14 spins with all-to-all anisotropic exchange: bounds from sums of squares

14 spins ½ in a fully symmetric state have antiferromagnetic couplings along x and ferromagnetic ones along y, in a field (3, 0, 30). On the 15 states of S = 7, with [S_x, S_y] = iS_z,
H = S_x² − 2 S_y² − 3 S_x − 30 S_z.
Bound the lowest eigenvalue E.

Bounds are rounded outwards (lower ones down, upper ones up). Gaps and percentages come from the printed numbers, unless stated otherwise.

A coherent state along the unit vector n has ⟨S_x²⟩ = 45.5 n_x² + 3.5, so ⟨H⟩ = 45.5 n_x² − 91 n_y² − 21 n_x − 210 n_z − 3.5. At n = (0.07, 0, √0.9951), E ≤ −214.23. At the unrounded minimum the curvatures of ⟨H⟩/S are 4.073 and 43.01, so harmonic fluctuations would lower its −214.232 by (√43.01 − √4.073)²/4, to −219.385 (uncertified). With m the projection on the unrounded best n, the states m = 6 and 5 lie 23.5 and 48.1 above m = 7, and |⟨7|H|5⟩| ≈ 14.3. Mixing m ≥ 5 gives E ≤ −218.155, m ≥ 3 gives E ≤ −218.845 and m ≥ −1 gives E ≤ −218.929.

Berezin–Lieb. H is an integral over coherent-state projectors, which resolve the identity, of a function found by S_x → 8 n_x and S_x² → 8·8.5 n_x² − 4. So E is at least that function's minimum on the sphere. The function is 68 n_x² − 136 n_y² − 24 n_x − 240 n_z + 4. Adding 136 (n² − 1) and completing squares, E ≥ 4 − 136 − 12²/204 − 120²/136 ≥ −238.59.

Real squares. Adding 2 times the Casimir S_x² + S_y² + S_z² = 56 gives H + 112 = 3 S_x² + 2 S_z² − 3 S_x − 30 S_z. Completing each square, E ≥ −112 − 1.5²/3 − 15²/2 ≥ −225.25. Equality would need the sharp values S_x = 0.5 and S_z = 7.5, against ΔS_x ΔS_y ≥ |⟨S_z⟩|/2 = 3.75.

Complex squares are positive too, and bring in the commutators:
A = 3.2 S_x + 0.8 iS_y − 1.5, A†A = 10.24 S_x² + 0.64 S_y² − 9.6 S_x − 2.56 S_z + 2.25,
B = 2.2 S_z − 14.6, B†B = 4.84 S_z² − 64.24 S_z + 213.16.
With 2.2 times the Casimir,
H + 123.2 = 3.2 S_x² + 0.2 S_y² + 2.2 S_z² − 3 S_x − 30 S_z = A†A/3.2 + B†B/2.2 − 1.5²/3.2 − 14.6²/2.2.
So E ≥ −123.2 − 1.5²/3.2 − 14.6²/2.2 ≥ −220.80.

Diagonalization gives E ≤ −218.92959, which is about 4.70 below the best coherent state's −214.232. Gaps are shares of that 4.70. The ground state's unrounded moments give ⟨A†A/3.2⟩ ≈ 0.71 and ⟨B†B/2.2⟩ ≈ 1.2. The harmonic estimate is too low by 9.7%. The best sums of squares of polynomials of degree d in the spin give these bounds, beside the (uncertified) moments of their dual solutions. Each row has its own certificate, which isn't printed, so d = 1 can beat the rounded squares above.
d | operators | E ≥ | gap | ⟨S_x²⟩ | ⟨S_y²⟩ | ⟨S_z²⟩ | ⟨S_x⟩ | ⟨S_z⟩ | time
1 | 4 | −220.74942 | 39% | 1.08 | 12.25 | 42.67 | 0.46 | 6.53 | 20 ms
2 | 9 | −218.93045 | 0.018% | 1.61 | 8.34 | 46.05 | 0.47 | 6.75 | 50 ms
3 | 16 | −218.92960 | 0.00021% | 1.61 | 8.34 | 46.06 | 0.47 | 6.75 | 0.2 s
exact | – | −218.92960 | – | 1.61 | 8.34 | 46.06 | 0.47 | 6.75 | –

For other spins, with the linear terms multiplied by S/7, the energy, that scale and each method's gap are below. The row S = 7 uses the figures above, and the others unrounded ones.
S | E ≤ | scale | Berezin–Lieb | real squares | d = 1 | d = 2
7/2 | −56.35 | 1.92 | 618% | 180% | 69% | ≤0.01%
7 | −218.92 | 4.70 | 418% | 134% | 39% | 0.018%
14 | −860.63 | 10.7 | 328% | 110% | 22% | 0.020%
28 | −3409.00 | 23.5 | 290% | 94% | 13% | 0.014%